Quenched free energy of a disordered hard-core gas on a chain

No two neighbouring sites of an infinite chain may both be occupied. A step adds a site, with weight u if occupied or v if empty. Steps are independently of type A with v = 2 or B with v = 4, equally likely, and u = 1 throughout. Bound γ = lim ⟨ln Z⟩/N = −βf per step.

Bounds are rounded outwards (lower ones down, upper ones up), and the gaps between them come from the printed numbers.

The state is the last site, empty or occupied. From the old state (row) to the new (column), the transfer matrices are A = [2 1; 2 0] and B = [4 1; 4 0].

By Jensen, averaging Z itself bounds γ from above: (1/2)A + (1/2)B = [3 1; 3 0] has the characteristic polynomial λ² − 3λ − 3 and top eigenvalue (3 + √21)/2 ≈ 3.7913, so γ ≤ 1.3328. Multiplying each type's matrix by some c > 0 only adds ⟨ln c⟩ to γ, but can improve this annealed bound (Morita). Annealing shifts the types' frequencies to 0.362 and 0.638, and c = (7, 4) counters that. It gives [30 11; 30 0]/2, with eigenvalue (15 + √555)/2 ≈ 19.2792, and subtracting (1/2) ln 7 + (1/2) ln 4 leaves γ ≤ 1.2930. Such weights on runs of 2, 3 and 4 steps give 1.2929057, 1.2929053 and 1.2929053. From below, ln Z is convex in the entries' logarithms, so each entry may be replaced by its geometric mean: [2.8284 1; 2.8284 0] has eigenvalue 3.6116, and γ ≥ 1.2841.

End the product of matrices with the column e = (4, 3), which doesn't change γ. A step M after the k steps W multiplies Z by a weighted mean of the ratios of WMe's components to We's, whatever came earlier. So the mean logarithms of the least and greatest ratio bound γ.
k = 0: Ae = (11, 8): 8/3 to 11/4; Be = (19, 16): 19/4 to 16/3. So (1/2) ln(8/3) + (1/2) ln(19/4) ≤ γ ≤ (1/2) ln(11/4) + (1/2) ln(16/3), or 1.269 ≤ γ ≤ 1.343.
k = 1: AAe = (30, 22): 30/11 to 11/4; ABe = (54, 38): 19/4 to 54/11; BAe = (52, 44): 52/19 to 11/4; BBe = (92, 76): 19/4 to 92/19. So (1/4) ln(30/11) + (1/2) ln(19/4) + (1/4) ln(52/19) ≤ γ ≤ (1/2) ln(11/4) + (1/4) ln(54/11) + (1/4) ln(92/19), or 1.281 ≤ γ ≤ 1.298.
k = 2: AAAe = (82, 60): 30/11 to 41/15; AABe = (146, 108): 73/15 to 54/11; ABAe = (148, 104): 52/19 to 74/27; ABBe = (260, 184): 130/27 to 92/19; BAAe = (142, 120): 30/11 to 71/26; BABe = (254, 216): 127/26 to 54/11; BBAe = (252, 208): 52/19 to 63/23; BBBe = (444, 368): 111/23 to 92/19. So 1.2918 ≤ γ ≤ 1.2954.
k = 3: AAAAe = (224, 164): 112/41 to 41/15; AAABe = (400, 292): 73/15 to 200/41; AABAe = (400, 296): 200/73 to 74/27; AABBe = (704, 520): 130/27 to 352/73; ABAAe = (404, 284): 101/37 to 71/26; ABABe = (724, 508): 127/26 to 181/37; ABBAe = (712, 504): 178/65 to 63/23; ABBBe = (1256, 888): 111/23 to 314/65; BAAAe = (388, 328): 194/71 to 41/15; BAABe = (692, 584): 73/15 to 346/71; BABAe = (696, 592): 348/127 to 74/27; BABBe = (1224, 1040): 130/27 to 612/127; BBAAe = (688, 568): 172/63 to 71/26; BBABe = (1232, 1016): 127/26 to 44/9; BBBAe = (1216, 1008): 304/111 to 63/23; BBBBe = (2144, 1776): 111/23 to 536/111. So 1.29236 ≤ γ ≤ 1.29315.

Gaps are relative to the plain annealed bound's excess over the last row's midpoint, 0.0399.
k | sequences | γ ≥ | γ ≤ | gap | time
3 | 16 | 1.29236 | 1.29315 | 2.0% | <0.01 s
4 | 32 | 1.29285 | 1.29303 | 0.45% | <0.01 s
5 | 64 | 1.292879 | 1.292917 | 0.095% | <0.01 s
6 | 128 | 1.2929027 | 1.2929109 | 0.021% | <0.01 s
7 | 256 | 1.2929040 | 1.2929059 | 0.0048% | <0.01 s
8 | 512 | 1.29290515 | 1.29290554 | 0.00098% | <0.01 s

The periodic chain AB = [12 2; 8 2] grows at 1.2977 per step, above γ. Long pure stretches, with eigenvalues 1 + √3 and 2 + 2√2, give 1.2898, below γ.